Diamagnetism and the Landau bound combined

(a) A particle in the plane has H = Π² + V, where Π = p − A and ħ = 2m = 1. The field curl A is B = 6r², and V = 2r⁴ − 4r². Enclose its lowest energy E₀ over all angular momenta.
(b) As in (a), with V = 3r⁴ − 4r².
(c) As in (a), with V = 4r⁴ − 4r².

Bounds are rounded outwards (lower ones down, upper ones up). Gaps and percentages come from the rounded numbers as printed.

(a) As [Π₁, Π₂] = iB, Π² − B is a square. By the diamagnetic inequality also Π² ≥ div W − W² for any radial field W, with div W = W′ + W/r. Mixing them in shares θ and 1 − θ gives H ≥ U = V + θB + (1 − θ)(div W − W²).

θ = 1 has U = 2r⁴ + 2r², and so E₀ ≥ 0.

θ = 0 with W = r² has
  U = 2r⁴ − 4r² + (3r − r⁴) = r⁴ − 4r² + 3r
  U + 1/8 = r⁴ − 4r² + 3r + 1/8 = (r − 7/6)²(r² + 7r/3 + 1/12) + r/54 + 5/432 ≥ 0
so E₀ ≥ −1/8 = −0.125.

θ = 2/3 with W = r² + 2r has
  U = 2r⁴ − 4r² + (2/3)·6r² + (1/3)(−r⁴ − 4r³ − 4r² + 3r + 4) = 5r⁴/3 − 4r³/3 − 4r²/3 + r + 4/3
  U − 5/4 = 5r⁴/3 − 4r³/3 − 4r²/3 + r + 1/12 = (r − 7/8)²(5r²/3 + 19r/12 + 575/5568) + (27/464)(r − 13/48)² ≥ 0
so E₀ ≥ 5/4 = 1.25.

Upper bound. Take A azimuthal, of size 3r³/2. Radial states see the potential 9r⁶/4 + 2r⁴ − 4r². Take ψ = (1 + 2r²)φ with φ = e^(−2r²), so that ψ′/φ = −8r³. Averaging over the normalized φ², ⟨rⁿ⁺²⟩/⟨rⁿ⟩ = (n + 2)/8, so ⟨r²⟩ = 1/4, ⟨r⁴⟩ = 1/8, ⟨r⁶⟩ = 3/32, ⟨r⁸⟩ = 3/32 and ⟨r¹⁰⟩ = 15/128. Then
  norm = ⟨4r⁴ + 4r² + 1⟩ = 1/2 + 1 + 1 = 5/2
  kinetic = ⟨64r⁶⟩ = 6
  potential = ⟨9r¹⁰ + 17r⁸ − 23r⁶/4 − 14r⁴ − 4r²⟩ = 135/128 + 51/32 − 69/128 − 7/4 − 1 = −41/64
and E₀ ≤ (6 − 41/64)/(5/2) = 343/160 < 2.144.

So 1.250 ≤ E₀ ≤ 2.144, a gap of 28% of ⟨Π²⟩ (3.22). Numerically (uncertified) E₀ ≈ 2.0972. On the same scale the lower bounds 0.000, −0.125 and 1.250 miss it by 65%, 69% and 26%, and the upper by 1.5%.

(b) θ = 1 has U = 3r⁴ + 2r², and so E₀ ≥ 0.

θ = 0 with W = 4r²/3 + 1/8 has
  U = 3r⁴ − 4r² + (−16r⁴/9 − r²/3 + 4r − 1/64 + 1/(8r)) = 11r⁴/9 − 13r²/3 + 4r − 1/64 + 1/(8r)
  r(U − 7/8) = 11r⁵/9 − 13r³/3 + 4r² − 57r/64 + 1/8 = (r − 1)²[(8/9)(r − 3/8)² + 11r³/9 + 14r²/9] + 7r²/72 + 5r/192 ≥ 0
so E₀ ≥ 7/8 = 0.875.

θ = 1/3 with W = 9r²/5 + 2/5 has
  U = 3r⁴ − 4r² + (1/3)·6r² + (2/3)(−81r⁴/25 − 36r²/25 + 27r/5 − 4/25 + 2/(5r)) = 21r⁴/25 − 74r²/25 + 18r/5 − 8/75 + 4/(15r)
  r(U − 38/25) = 21r⁵/25 − 74r³/25 + 18r²/5 − 122r/75 + 4/15 = (r − 2/3)²[(r − 1/2)²(21r/25 + 381/200) + (11/200)(r − 3/2)²] + r³/50 + r²/45 ≥ 0
so E₀ ≥ 38/25 = 1.52.

Upper bound. Take A azimuthal, of size 3r³/2. Radial states see the potential 9r⁶/4 + 3r⁴ − 4r². Take ψ = (1 + 2r²)φ with φ = e^(−2r²), so that ψ′/φ = −8r³. Averaging over the normalized φ², ⟨rⁿ⁺²⟩/⟨rⁿ⟩ = (n + 2)/8, so ⟨r²⟩ = 1/4, ⟨r⁴⟩ = 1/8, ⟨r⁶⟩ = 3/32, ⟨r⁸⟩ = 3/32 and ⟨r¹⁰⟩ = 15/128. Then
  norm = ⟨4r⁴ + 4r² + 1⟩ = 1/2 + 1 + 1 = 5/2
  kinetic = ⟨64r⁶⟩ = 6
  potential = ⟨9r¹⁰ + 21r⁸ − 7r⁶/4 − 13r⁴ − 4r²⟩ = 135/128 + 63/32 − 21/128 − 13/8 − 1 = 15/64
and E₀ ≤ (6 + 15/64)/(5/2) = 399/160 < 2.494.

So 1.520 ≤ E₀ ≤ 2.494, a gap of 30% of ⟨Π²⟩ (3.21). Numerically (uncertified) E₀ ≈ 2.4484. On the same scale the lower bounds 0.000, 0.875 and 1.520 miss it by 76%, 49% and 29%, and the upper by 1.4%.

(c) θ = 1 has U = 4r⁴ + 2r², and so E₀ ≥ 0.

θ = 0 with W = 8r²/5 + 1/5 has
  U = 4r⁴ − 4r² + (−64r⁴/25 − 16r²/25 + 24r/5 − 1/25 + 1/(5r)) = 36r⁴/25 − 116r²/25 + 24r/5 − 1/25 + 1/(5r)
  r(U − 8/5) = 36r⁵/25 − 116r³/25 + 24r²/5 − 41r/25 + 1/5 = (r − 5/6)²[(r − 1/3)²(36r/25 + 1588/625) + (512/625)(r − 1/12)²] + 19r³/625 + 23r²/375 ≥ 0
so E₀ ≥ 8/5 = 1.6.

θ = 1/4 with W = 2r² + 2/5 has
  U = 4r⁴ − 4r² + (1/4)·6r² + (3/4)(−4r⁴ − 8r²/5 + 6r − 4/25 + 2/(5r)) = r⁴ − 37r²/10 + 9r/2 − 3/25 + 3/(10r)
  r(U − 46/25) = r⁵ − 37r³/10 + 9r²/2 − 49r/25 + 3/10 = (r − 2/5)²[r(r − 1)² + (14/5)(r − 4/5)² + 13r/50 + 17/7375] + (1/590)(r − 69/25)² ≥ 0
so E₀ ≥ 46/25 = 1.84.

Upper bound. Take A azimuthal, of size 3r³/2. Radial states see the potential 9r⁶/4 + 4r⁴ − 4r². Take ψ = (1 + 3r²/2)φ with φ = e^(−2r²), so that ψ′/φ = −6r³ − r. Averaging over the normalized φ², ⟨rⁿ⁺²⟩/⟨rⁿ⟩ = (n + 2)/8, so ⟨r²⟩ = 1/4, ⟨r⁴⟩ = 1/8, ⟨r⁶⟩ = 3/32, ⟨r⁸⟩ = 3/32 and ⟨r¹⁰⟩ = 15/128. Then
  norm = ⟨9r⁴/4 + 3r² + 1⟩ = 9/32 + 3/4 + 1 = 65/32
  kinetic = ⟨36r⁶ + 12r⁴ + r²⟩ = 27/8 + 3/2 + 1/4 = 41/8
  potential = ⟨81r¹⁰/16 + 63r⁸/4 + 21r⁶/4 − 8r⁴ − 4r²⟩ = 1215/2048 + 189/128 + 63/128 − 1 − 1 = 1151/2048
and E₀ ≤ (41/8 + 1151/2048)/(65/32) = 11647/4160 < 2.80.

So 1.84 ≤ E₀ ≤ 2.80, a gap of 30% of ⟨Π²⟩ (3.23). Numerically (uncertified) E₀ ≈ 2.758. On the same scale the lower bounds 0.00, 1.60 and 1.84 miss it by 85%, 36% and 28%, and the upper by 1.3%.